Effective mass along ∇z from the ground state's density, in a body-centred tetragonal lattice with space group I4/mmm

In the infinite continuum, H = −∇² + (∇²√ρ)/√ρ has ground state √ρ, where

ρ = 1 − 0.3 C₁
C₁ = cos 2x cos y cos z + cos x cos 2y cos z

The coordinates are the phases of the reciprocal basis vectors, in which ∇² = ∂x² + ∂y² + 0.75∂z². For small k along ∇z the lowest band is φ|k|². Bound φ = m/m*, which is also a mean-field condensate's superfluid fraction at this density.

Bounds are rounded outwards (lower ones down, upper ones up). Percentages come from the printed numbers.

For periodic u, the state √ρ exp(iκ(z + u)) has energy κ²J, where J = ⟨ρ|∇(z + u)|²⟩ is a mean over the cell. The best u is exact to order κ², so φ = min J/0.75. Term by term, 0.4 ≤ ρ ≤ 1.6, so φ ≥ 0.4. By Cauchy–Schwarz, any conserved current also gives a lower bound. A uniform one gives φ ≥ 1/⟨1/ρ⟩ ≥ 0.97, and straight streamlines (Leggett) the mean of each line's harmonic mean, φ ≥ 0.97. At fixed z, ρ averages to 1, so no u(z) improves on φ ≤ 1.

Any u has a residual r = ∇·ρ∇(z + u), and correcting it would lower J by exactly ⟨r (−∇·ρ∇)⁻¹ r⟩. Replacing ρ there by its extremes puts the minimum between J − R/0.4 and J − R/1.6, where R = ⟨r (−∇²)⁻¹ r⟩. These eight waves are needed, with −∇²f = tf:

wave | t | mean square
f₁ = cos 2x cos y sin z + cos x cos 2y sin z | 5.75 | 1/4
f₂ = sin 2z | 3 | 1/2
f₃ = cos x cos y sin 2z | 5 | 1/8
f₄ = cos 2x sin 2z + cos 2y sin 2z | 7 | 1/2
f₅ = cos 3x cos y sin 2z + cos x cos 3y sin 2z | 13 | 1/4
f₆ = cos 4x sin 2z + cos 4y sin 2z | 19 | 1/2
f₇ = cos 3x cos 3y sin 2z | 21 | 1/8
f₈ = cos 4x cos 2y sin 2z + cos 2x cos 4y sin 2z | 23 | 1/4

∇z·∇C₁ = −0.75 f₁. So u = 0 has r = 0.225 f₁ and R = 0.225²×(1/4)/5.75 ≈ 0.002201, giving 0.9926 ≤ φ ≤ 0.9982. Next vary u in f₁.

−∇·(C₁∇f₁) = (3/8) f₂ + (5/8) f₃ + (7/16) f₄ + (13/8) f₅ + (19/16) f₆ + (21/8) f₇ + (23/16) f₈

With coefficient c₁, J = 0.75 − 0.1125 c₁ + 1.4375 c₁². Near its minimum, u = 0.039 f₁ has J ≈ 0.7477989 and
r = 0.00075 f₁ + 0.0043875 f₂ + 0.0073125 f₃ + 0.00511875 f₄ + 0.0190125 f₅ + 0.01389375 f₆ + 0.0307125 f₇ + 0.01681875 f₈.
Then R ≈ 2.72×10⁻⁵ (its largest parts being 26% from f₅, 21% from f₇ and 19% from f₆), so 0.996974 ≤ φ ≤ 0.997043. The best u has the symmetry of ∇z·∇ρ, and all such waves up to a cutoff give:

symmetrized waves in u | J/0.75 ≤ | φ ≥ | φ ≤ | width/(1 − φ) | time
4 with t ≤ 5.75 | 0.997060 | 0.996982 | 0.997041 | 2.0% | 1 ms
9 with t ≤ 11.75 | 0.997057 | 0.996985 | 0.997039 | 1.8% | 5 ms
20 with t ≤ 20 | 0.997040 | 0.997008 | 0.997032 | 0.81% | 1 ms
45 with t ≤ 37 | 0.99702638 | 0.99702573 | 0.99702622 | 0.016% | 1 ms
101 with t ≤ 65.75 | 0.99702610 | 0.99702607 | 0.99702609 | 0.00067% | 7 ms

So 1.00298278 ≤ m*/m ≤ 1.00298281. Second order in ρ − 1 gives 1 − 0.002201/0.75, which is provably too high, by about 1.3% of 1 − φ. Along ∇x, φ lies in [0.99000, 0.99001], so that direction is heavier.

Changing the modulation gives:

ρ | second order | certified φ
1 − 0.15 C₁ | 0.99927 | [0.99926, 0.99927]